Proving Temple's hypothesis for ¹Ag, ³B₃u and ¹B₃u in H₅³⁺ (flat bow tie, R = 2 bohr)

Two electrons move in the continuum around fixed nuclei: the equilateral triangles H(1)–H(2)–H(3) and H(1)–H(4)–H(5), of side R, point in opposite directions from H(1), in one plane, with H(2) on the same side as H(4), where R = 2. In atomic units Ĥ = h₁ + h₂ + 1/r₁₂, with h = −∇²/2 − 1/r_H(1) − 1/r_H(2) − 1/r_H(3) − 1/r_H(4) − 1/r_H(5). Energies omit the nuclear repulsion, 6·1/2 + 2·1/3.464 + 2·1/4 ≈ 4.077. The point group is D2h, with H(1) at (0, 0, 0) and H(2) at (−1.73, 1.00, 0) and the others placed by symmetry. In each of the sectors ¹Ag (totally symmetric), ³B₃u (transforming like x) and ¹B₃u, the levels are E₀ ≤ E₁ ≤ …, with each multiplet counted once. How much repulsion must a bound on E₁ keep for Temple's inequality to bound E₀?

Bounds are rounded outwards (lower ones and ρ down, upper ones up). Gaps and widths come from the printed numbers, and the gaps are rounded up.

For a normalized ψ of K symmetrized correlated Gaussians, λ = ⟨Ĥ⟩ is an upper bound and r = (Ĥ − λ)ψ is the residual. If λ < ρ ≤ E₁, then (Ĥ − E₀)(Ĥ − ρ) ≥ 0, which gives Temple's E₀ ≥ λ − ‖r‖²/(ρ − λ). Even with half its kinetic energy, h is certified to stay above −3.2. So with T the electrons' kinetic energy and any s > 0, Ĥ + c ≥ (T + s)/2 for c = 6.4 + s/2. Dividing the product by Ĥ + c discounts the residual's short wavelengths, and gives the weighted bound E₀ ≥ λ − μ(ρ + c)/(ρ − λ) for a certified μ ≥ 2⟨r|(T + s)⁻¹|r⟩. Both norms are rounded up far enough to cover the rounding of λ.

The states of h below −0.605 are counted by the eigenvalues above 1 of its Birman–Schwinger kernel. Expanding that in 1425 Sturmians, with a bound on the rest, shows that eigenvalue number 28 is at most 0.982, so there are only 27: 7×ag + 5×b₃u + 4×b₂u + 2×b₁g + 4×b₁u + 2×b₂g + 2×b₃g + au. Gaussian orbitals |i⟩ approximate those, and b₂u + ag + b₃u + b₂g more, marked °, allow for correlation. Bounds on their residuals prove h ≥ Σ eᵢ|i⟩⟨i| − 0.605(1 − P), where P projects on all 31. These are the main ones used below, with their radius about the centre of charge, their mean inverse distance from each kind of centre (which shows where they sit) and their e:

orbital | √⟨r²⟩ | ⟨1/r_H(1)⟩ | ⟨1/r_H(2)⟩ | e
1ag | 1.50 | 1.04 | 0.54 | −2.5207
1b₃u | 2.11 | 0.56 | 0.60 | −2.1075
1b₂u | 2.20 | 0.54 | 0.53 | −1.7721
2ag | 2.32 | 0.80 | 0.53 | −1.6362
1b₁g | 2.5 | 0.46 | 0.58 | −1.5523
3ag | 3.0 | 0.43 | 0.36 | −1.1871
2b₃u | 3.7 | 0.38 | 0.34 | −1.0405
5ag | 4.5 | 0.38 | 0.29 | −0.8638
3b₃u | 3.7 | 0.31 | 0.33 | −0.8412
5b₃u | 6.2 | 0.24 | 0.22 | −0.6252
6b₃u° | 4.0 | 0.59 | 0.47 | −0.3384

Without repulsion a configuration has its bare energy, the sum of its e. A state with an electron outside P is only known to lie above −2.5207 − 0.605 = −3.1257, a ceiling on every bound from these orbitals. Bazley's projection restores part of the repulsion: by Cauchy–Schwarz, 1/r₁₂ is at least the operator that is (Q r₁₂ Q)⁻¹ on a set Q of configurations and 0 elsewhere, so that replacement lowers every level. A bound is set either by an eigenvalue of the matrix inside Q or by something left outside. Q starts from the lowest two configurations. Each later step adds the lowest one outside if that holds the bound down, and otherwise the one that gains most at that step. The first few give a certificate: with their bare energies D on a diagonal and a rounded matrix M ≥ Q r₁₂ Q, completing squares in D + M⁻¹ − x leaves as many negative ones as there are eigenvalues below x. That is done with the exact M⁻¹ and shown rounded, without terms under 0.0005, and rounding M and x can leave it a little below the table's row for the same configurations. The conclusions use each table's last row, and not these short certificates. Each table also shows how far below λ the two bounds on E₀ fall with that ρ, rounded up.

¹Ag has 8·9/2 (ag⊗ag) + 6·7/2 (b₃u⊗b₃u) + 5·6/2 (b₂u⊗b₂u) + 2·3/2 (b₁g⊗b₁g) + 4·5/2 (b₁u⊗b₁u) + 3·4/2 (b₂g⊗b₂g) + 2·3/2 (b₃g⊗b₃g) + 1·2/2 (au⊗au) = 95 configurations. With K = 128 (60 s), λ = −4.4525865, ‖r‖² = 0.0211, s = 1, c = 6.9 and μ = 1.14×10⁻⁵.

added to Q | its bare energy | ρ set by | ρ | ρ − λ | Temple gap | weighted gap
nothing |  | (1b₃u)² | −4.215 | 0.2375865 | 0.0889 | 0.0001289
(1ag)² | −2.5207 − 2.5207 = −5.0414 | (1b₃u)² | −4.215 | 0.2375865 | 0.0889 | 0.0001289
(1b₃u)² | −2.1075 − 2.1075 = −4.2150 | 1ag 2ag | −4.157 | 0.2955865 | 0.0714 | 0.0001058
1ag 2ag | −2.5207 − 1.6362 = −4.1569 | Q's matrix | −3.846 | 0.6065865 | 0.0348 | 0.0000574
(2ag)² | −1.6362 − 1.6362 = −3.2724 | Q's matrix | −3.830 | 0.6225865 | 0.0339 | 0.0000563
1b₃u 2b₃u | −2.1075 − 1.0405 = −3.1480 | Q's matrix | −3.822 | 0.6305865 | 0.0335 | 0.0000557
(1b₁g)² | −1.5523 − 1.5523 = −3.1046 | Q's matrix | −3.820 | 0.6325865 | 0.0334 | 0.0000556
all 95 |  | Q's matrix | −3.801 | 0.6515865 | 0.0324 | 0.0000543

Dropping the repulsion already gives ρ > λ. For the first three, with x = −3.847:

rows of M | rows of M⁻¹, to four decimals | diagonal of D + M⁻¹ − x
1.933  −0.465  0.558 | 0.5658  0.0681  −0.1112 | −0.6286
−0.465  2.696  −0.715 | 0.0681  0.4109  0.1065 | 0.0429
0.558  −0.715  2.401 | −0.1112  0.1065  0.4741 | 0.1642

The quadratic form is about −0.629(v₁ − 0.108v₂ + 0.177v₃)² + 0.184(v₃ + 0.514v₂)² + 0.0017v₂². Outside Q nothing is below 1ag 3ag at −3.7078, so E₁ ≥ −3.847, against the table's −3.846.

³B₃u has 8·6 (ag⊗b₃u) + 5·2 (b₂u⊗b₁g) + 4·3 (b₁u⊗b₂g) + 2·1 (b₃g⊗au) = 72 configurations. With K = 128 (63 s), λ = −4.2447757, ‖r‖² = 0.0199, s = 1, c = 6.9 and μ = 7.91×10⁻⁶.

added to Q | its bare energy | ρ set by | ρ | ρ − λ | Temple gap | weighted gap
nothing |  | 1b₃u 2ag | −3.744 | 0.5007757 | 0.0398 | 0.0000499
1ag 1b₃u | −2.5207 − 2.1075 = −4.6282 | 1b₃u 2ag | −3.744 | 0.5007757 | 0.0398 | 0.0000499
1b₃u 2ag | −2.1075 − 1.6362 = −3.7437 | 1ag 2b₃u | −3.562 | 0.6827757 | 0.0292 | 0.0000387
1ag 2b₃u | −2.5207 − 1.0405 = −3.5612 | Q's matrix | −3.424 | 0.8207757 | 0.0243 | 0.0000335
2ag 2b₃u | −1.6362 − 1.0405 = −2.6767 | Q's matrix | −3.411 | 0.8337757 | 0.0239 | 0.0000332
2ag 5b₃u | −1.6362 − 0.6252 = −2.2614 | Q's matrix | −3.408 | 0.8367757 | 0.0238 | 0.0000331
2ag 6b₃u° | −1.6362 − 0.3384 = −1.9746 | Q's matrix | −3.405 | 0.8397757 | 0.0237 | 0.0000330
all 72 |  | Q's matrix | −3.395 | 0.8497757 | 0.0235 | 0.0000327

Dropping the repulsion already gives ρ > λ. For the first three, with x = −3.426:

rows of M | rows of M⁻¹, to four decimals | diagonal of D + M⁻¹ − x
2.87  −0.77  −0.40 | 0.3749  0.0815  0.0333 | −0.8273
−0.77  3.42  0.30 | 0.0815  0.3122  −0.0162 | −0.0055
−0.40  0.30  3.77 | 0.0333  −0.0162  0.2701 | 0.1349

The quadratic form is about −0.827(v₁ − 0.099v₂ − 0.040v₃)² + 0.136(v₃ − 0.095v₂)² + 0.0013v₂². Outside Q nothing is below 1ag 3b₃u at −3.3619, so E₁ ≥ −3.426, against the table's −3.424.

¹B₃u has 8·6 (ag⊗b₃u) + 5·2 (b₂u⊗b₁g) + 4·3 (b₁u⊗b₂g) + 2·1 (b₃g⊗au) = 72 configurations. With K = 128 (61 s), λ = −4.0331404, ‖r‖² = 0.0268, s = 1, c = 6.9 and μ = 1.44×10⁻⁵.

added to Q | its bare energy | ρ set by | ρ | ρ − λ | Temple gap | weighted gap
nothing |  | 1b₃u 2ag | −3.744 | 0.2891404 | 0.0927 | 0.0001572
1ag 1b₃u | −2.5207 − 2.1075 = −4.6282 | 1b₃u 2ag | −3.744 | 0.2891404 | 0.0927 | 0.0001572
1b₃u 2ag | −2.1075 − 1.6362 = −3.7437 | 1ag 2b₃u | −3.562 | 0.4711404 | 0.0569 | 0.0001021
1ag 2b₃u | −2.5207 − 1.0405 = −3.5612 | 1ag 3b₃u | −3.362 | 0.6711404 | 0.0400 | 0.0000760
1ag 3b₃u | −2.5207 − 0.8412 = −3.3619 | 1b₂u 1b₁g | −3.325 | 0.7081404 | 0.0379 | 0.0000727
1b₂u 1b₁g | −1.7721 − 1.5523 = −3.3244 | Q's matrix | −3.320 | 0.7131404 | 0.0376 | 0.0000723
1b₃u 5ag | −2.1075 − 0.8638 = −2.9713 | Q's matrix | −3.311 | 0.7221404 | 0.0372 | 0.0000716
all 72 |  | Q's matrix | −3.301 | 0.7321404 | 0.0367 | 0.0000708

Dropping the repulsion already gives ρ > λ. For the first three, with x = −3.321:

rows of M | rows of M⁻¹, to four decimals | diagonal of D + M⁻¹ − x
1.927  −0.239  −0.504 | 0.5424  0.0447  0.0683 | −0.7648
−0.239  2.239  0.432 | 0.0447  0.4606  −0.0474 | 0.0379
−0.504  0.432  3.719 | 0.0683  −0.0474  0.2837 | 0.0435

The quadratic form is about −0.765(v₁ − 0.058v₂ − 0.089v₃)² + 0.0496(v₃ − 0.877v₂)² + 0.0024v₂². Outside Q nothing is below 1ag 3b₃u at −3.3619, so E₁ ≥ −3.3619.

Below, E₀ is enclosed by λ and the smallest gap. Separate Ritz calculations bound E₁ from above. The width of E₀'s enclosure is given relative to the ionization energy (the ion's ground energy, from a separate trial function, less this level's upper bound: −2.519 + 4.452 = 1.933 for ¹Ag, −2.519 + 4.244 = 1.725 for ³B₃u, −2.519 + 4.033 = 1.514 for ¹B₃u).

sector | leading configurations of E₀ → E₁ (uncertified) | E₀ | width | E₁ | E₁ − E₀
¹Ag | (1ag)² (91%) → (1b₃u)² (73%) | [−4.4526408, −4.4525865] | 0.0028% | [−3.801, −3.771] | [0.651, 0.682]
³B₃u | 1ag 1b₃u (98%) → 1b₃u 2ag (96%) | [−4.2448084, −4.2447757] | 0.0019% | [−3.395, −3.376] | [0.849, 0.869]
¹B₃u | 1ag 1b₃u (94%) → 1ag 2b₃u (47%) | [−4.0332112, −4.0331404] | 0.0047% | [−3.301, −3.269] | [0.732, 0.765]

The second Ritz value of ψ's Gaussians, −3.262 in ¹B₃u, is above E₁ and would be a false ρ. The lowest triplet is ³B₃u, as the same methods give ³B₂u ≥ −3.9027, ³Ag ≥ −3.7547, ³B₁g ≥ −3.6938 and at least −3.6201 in every other sector.